An off-centre donor in a flat parabolic wire

The confinement has ω_x = 0.5. In effective atomic units and without spin, H = ½p² + 0.125(x − 1)² − 1/r. Enclose E, the lowest level with odd parity under y → −y, in the 2D continuum.

Bounds, including intermediate ones, are rounded outwards (lower ones down, upper ones up), and each ε up to which W ≥ 0 is proved is rounded down. Gaps and percentages come from the printed numbers.

Expanded, H = H₀ − 1/r with H₀ = ½p² + 0.125x² − 0.25x + 0.125. Its normal modes have Ω = 0.5 along x, and motion along y is free. So its spectrum in the sector starts at E₀ = 0.25.

Dropping the harmonic terms leaves the Coulomb level n = 3/2, so E ≥ −2/9. Giving 0.42p² to the attraction puts its level n = 3/2 at −(2/9)/0.84. Then H₀ − 0.42p² starts at 0.25·√0.16 ≥ 0.1000. Together, E ≥ −0.1646. From above, the trial function r e^(−λr) with n, abs(m) = 3/2, 1 has ⟨H⟩ = 0.5λ² − (2/3)λ + 0.125 + (5/32)/λ², and λ = 0.99 gives E ≤ 0.1145.

To prove E ≥ ε, show that H − ε has no negative eigenvalue. For a share t of the kinetic energy, write H − ε = [t(p² + λ²)/2 − 1/r] + W. The bracket is diagonal in the Sturmians, which are Coulomb functions with the common exponent λ and ⟨1/r⟩ = 1. Its entries are tλn − 1, with n = radial nodes + |m| + ½, so only the first few are negative. If W ≥ 0, then W ≥ WP(PWP)⁻¹PW for any projector P (Aronszajn), and with P on a few Sturmians that leaves a finite matrix. For one function φ, with w = ⟨s, Wφ⟩ on each Sturmian s, the determinant changes sign, so that one negative eigenvalue is lifted, if ⟨φ, Wφ⟩ + Σw²/(tλn − 1) < 0. Sturmians left out of a table have w = 0.

Take t = 0.42, λ = 1.2 and ε = −0.115. Then H₀ − 0.21p² starts at 0.25·√0.58 ≥ 0.19039. That is at least ε + tλ²/2 = 0.1874, so W ≥ 0. For the single Sturmian φ with n, abs(m) = 3/2, 1,
  Wφ = [1.044/r − 0.48 + 0.125x² − 0.25x]φ.
The table has each operator's element between s and φ at λ = 1. By scaling, w is their sum with the weights −0.48/1.2 = −0.4, 0.125/1.2³ ≈ 0.072338 and −0.25/1.2² ≈ −0.17361, plus 1.044 for s = φ.
s (n, abs(m)) | overlap | x² | x | w | tλn − 1 | w²/(tλn − 1)
3/2, 1 | 3/2 | 15/8 | 0 | 0.5796 | −0.244 | −1.377
5/2, 1 | −√3/2 | −15√3/8 | 0 | 0.1115 | 0.26 | 0.04782
5/2, 2 | 0 | 0 | 5√3/4 | −0.3759 | 0.26 | 0.5435
7/2, 1 | 0 | 15√6/16 | 0 | 0.1661 | 0.764 | 0.03611
7/2, 2 | 0 | 0 | −√15/4 | 0.1681 | 0.764 | 0.03699
7/2, 3 | 0 | 21√10/16 | 0 | 0.3002 | 0.764 | 0.1180
9/2, 1 | 0 | −3√10/16 | 0 | −0.04289 | 1.268 | 0.0015
9/2, 3 | 0 | −3√70/16 | 0 | −0.1135 | 1.268 | 0.01016
The last column and ⟨φ, Wφ⟩ = 0.5796 add up to −0.0033 < 0. That lifts the bracket's only negative entry, so E ≥ −0.115.

A mixture φ = Σ c·s does better, at t = 0.43, λ = 1.1 and ε = −0.079. Then H₀ − 0.215p² starts at 0.25·√0.57 ≥ 0.18874. That covers ε + tλ²/2 = 0.18115. With ⟨X⟩ for ⟨s, Xφ⟩ at λ = 1.1,
  w = ⟨s, Wφ⟩ = 0.627·n·c − 0.401⟨1⟩ + 0.125⟨x²⟩ − 0.25⟨x⟩.
s (n, abs(m)) | c | ⟨1⟩ | ⟨x²⟩ | ⟨x⟩ | w | tλn − 1 | w²/(tλn − 1)
3/2, 1 | 6 | 8.1818 | 8.4523 | 1.7893 | 2.9713 | −0.2905 | −30.391
5/2, 1 | 0 | −4.72377 | −14.6398 | −3.09917 | 0.83905 | 0.1825 | 3.8576
5/2, 2 | 1 | 2.27273 | 9.86101 | 10.7359 | −0.79521 | 0.1825 | 3.4650
7/2, 1 | 0 | 0 | 10.3519 | 2.19145 | 0.74613 | 0.6555 | 0.84929
7/2, 2 | 0 | −1.016395 | −13.22993 | −4.801219 | −0.045862 | 0.6555 | 0.00321
7/2, 3 | 0 | 0 | 18.710 | 3.9608 | 1.3486 | 0.6555 | 2.7746
9/2, 1 | 0 | 0 | −2.6728 | −0.56583 | −0.19264 | 1.1285 | 0.0329
9/2, 2 | 0 | 0 | 7.6383 | 0 | 0.95479 | 1.1285 | 0.80782
9/2, 3 | 0 | 0 | −7.0717 | −1.4970 | −0.50971 | 1.1285 | 0.23022
9/2, 4 | 0 | 0 | 8.6610 | 0 | 1.0826 | 1.1285 | 1.0386
11/2, 2 | 0 | 0 | −1.6668 | 0 | −0.20835 | 1.6015 | 0.0271
11/2, 4 | 0 | 0 | −2.8870 | 0 | −0.36088 | 1.6015 | 0.0813
Here Σ cw = 17.03 and the last column sums to −17.22. Their total is negative, so E ≥ −0.079.

Now P takes all Sturmians with n ≤ N. The upper bound is Rayleigh–Ritz's in the same shells, with its own λ, and both are checked in interval arithmetic.
N | functions | λ | t | lower | upper | gap/binding | seconds, given λ
3/2 | 1 | 1.2 | 0.42 | −0.115 | 0.12 | 0.82 | 0.01
5/2 | 3 | 1 | 0.5 | −0.074 | 0.006 | 0.28 | 0.01
7/2 | 6 | 0.95 | 0.51 | −0.056 | −0.008 | 0.17 | 0.01
11/2 | 15 | 1.2 | 0.338 | −0.0404 | −0.0301 | 0.036 | 0.02
15/2 | 28 | 1.2 | 0.33 | −0.0366 | −0.0339 | 0.0095 | 0.01
21/2 | 55 | 1.5 | 0.22 | −0.03519 | −0.034875 | 0.0011 | 0.02
29/2 | 105 | 2 | 0.133 | −0.034949 | −0.0349261 | 8.0e-5 | 0.05
41/2 | 210 | 2 | 0.13 | −0.03493132 | −0.034930828 | 1.7e-6 | 0.07
57/2 | 406 | 2 | 0.13 | −0.0349309043 | −0.0349308986 | 2.0e-8 | 0.2
The binding energy obeys 0.2849308986 ≤ E₀ − E ≤ 0.2849309043, and relative gaps use its lower end. The earlier lower bounds fall short of the best upper one by 66% (free atom), 46% (shared kinetic energy), 28% (one-function projection) and 15% (mixture). For a host like InP (mass 0.08, permittivity 12.5) the energy unit is 13.9 meV, so this level lies about 3.96 meV below E₀.

Perturbation theory from −2/9 adds 61/128 at first order, and −0.8829 (|m| = 1), −1.088 (|m| = 2) and −1.119 (|m| = 3) at second order. Its total, −2.84, is below the best lower bound by 984% of the binding energy.

Keeping only the lowest angular momenta, at N = 29/2 and the same λ, with t searched afresh:
max abs(m) | its weight in ψ at N = 57/2 (uncertified) | lower | upper
1 | 0.8363 | −0.20 | 0.10
2 | 0.1128 | −0.083 | −0.004
3 | 0.0290 | −0.066 | −0.014
4 | 0.0170 | −0.0422 | −0.0301
5 | 0.0017 | −0.0421 | −0.0308

At N = 29/2 and λ = 2, a small t leaves more Sturmians with tλn < 1, and a large t makes W ≥ 0 fail sooner:
t | 1/(tλ) | W ≥ 0 is proved up to ε = | lower
0.01 | 50.0 | 0.2287 | none found
0.03 | 16.7 | 0.1862 | none found
0.07 | 7.14 | 0.1010 | −0.035011
0.133 | 3.76 | −0.0333 | −0.034949
0.26 | 1.92 | −0.3050 | −0.306

The best Ritz function's moments (uncertified), with the first trial's in brackets, are ⟨1/r⟩ ≈ 0.489 (0.660), ⟨x²⟩ ≈ 1.44 (1.28), ⟨y²⟩ ≈ 7.21 (3.83) and ⟨x⟩ ≈ 0.734 (0).

Other levels, bounded the same way:
sector | level | lower | upper | level − E ≥ | ≤
even in y | 1 | −1.85679 | −1.85674 | −1.82186 | −1.82180

Varying a factor on the confining frequencies:
factor | E₀ | binding at least | at most
0.3 | 0.075 | 0.26508 | 0.26509
0.7 | 0.175 | 0.28119 | 0.28120
1 | 0.25 | 0.28493 | 0.28494
1.4 | 0.35 | 0.28629 | 0.28630